Sums of squares for a spin-½ chain of period two with XIZ, YYX, XZ and Z terms

Each cell n ∈ ℤ has two spins ½, with Pauli matrices (Xₙ, Yₙ, Zₙ) and (X′ₙ, Y′ₙ, Z′ₙ), and

H = Σₙ [XₙZₙ₊₁ − 0.75 YₙY′ₙXₙ₊₁ + XₙZ′ₙ + 2 Z′ₙ].

Bound the ground-state energy per cell, e, by writing H as a constant plus squares.

Bounds are rounded outwards (lower ones down, upper ones up), but values after ≈ are rounded to the nearest. Gaps come from the printed numbers.

Term by term, e ≥ −4.75. Anticommuting terms do better: (−0.75Y₁Y′₁X₂ + 2Z′₁)² = 4.5625 and (X₁Z₂ + X₂Z′₂)² = 2, so e ≥ −√4.5625 − √2 ≥ −3.551.

A square A†A has a nonnegative mean, and a Pauli string's lies in [−1, 1]. Write ≃ for equality once summed over translates.
A = 6 + 5Z′₁ − 2Y₁Y′₁X₂ has A†A = 65 + 60Z′₁ − 24Y₁Y′₁X₂.
B = 12 − 2Z′₁Z₂ + 8X₂Z′₂ + 5X₁Z₂ + 3X₂Z₃ has B†B = 246 − 20X₁Z′₁ − 48Z′₁Z₂ + 192X₂Z′₂ + 48Z′₂Z₃ + 120X₁Z₂ + 72X₂Z₃ ≃ 246 + 172X₁Z′₁ + 192X₁Z₂.
The summand of H is then ≃ (1/32) A†A + (1/192) B†B − 53/16 + (1/8) Z′₁ + (5/48) X₁Z′₁, so e ≥ −53/16 − 1/8 − 5/48 = −85/24 ≈ −3.5417.

Matrix-product states of bond dimension χ give e ≤ −3.4440 (χ = 2) and −3.4504 (χ = 4 to 32). From its unrounded means, the best has ⟨A†A⟩ = 0.917 and ⟨B†B⟩ = 7.55. With their weights these contribute 0.0287 + 0.0393 = 0.0680 to its excess of about 0.0913 over −85/24, and the leftover strings the rest. The best product state found has −3.2990, which puts the correlation energy at about 0.1514. Gaps to −3.4504 below are fractions of that.

A semidefinite program finds the best squares built from all strings, of limited length, in a window of sites (ordered 1, 1′, 2, …), with leftover terms of H bounded by their size:

most factors | most sites spanned | window | strings | e ≥ | gap | time
1 | 1 | 4 | 13 | −4.228 | 514% | 0.02 s
1 | 1 | 12 | 37 | −4.210 | 502% | 0.03 s
2 | 2 | 4 | 40 | −3.532 | 54% | 0.04 s
2 | 2 | 10 | 112 | −3.490 | 26% | 0.7 s
2 | 3 | 6 | 100 | −3.4565 | 4.0% | 0.4 s
3 | 3 | 4 | 112 | −3.528 | 51% | 0.2 s
3 | 3 | 6 | 208 | −3.4536 | 2.1% | 5 s
2 | 3 | 10 | 184 | −3.4529 | 1.7% | 7 s

So −3.4529 ≤ e ≤ −3.4504. The lower bound comes from the row (2, 3, 10), by a separate certificate that is not printed. The row (2, 3, 6) falls from −3.4565 to −3.4572 when the squares may not use Yₙ anywhere, −3.4571 without YₙX′ₙ, −3.4570 without X′ₙ, −3.4569 without YₙY′ₙ, −3.4569 without YₙZ′ₙ, −3.4569 without Y′ₙ, −3.4568 without Xₙ and −3.4567 without the identity. Other strings, which it uses no more than these, were not tested.

uncertified mean | best row's optimum | trial state
XₙZₙ₊₁ | −0.501 | −0.497
YₙY′ₙXₙ₊₁ | 0.292 | 0.282
XₙZ′ₙ | −0.828 | −0.831
Z′ₙ | −0.952 | −0.955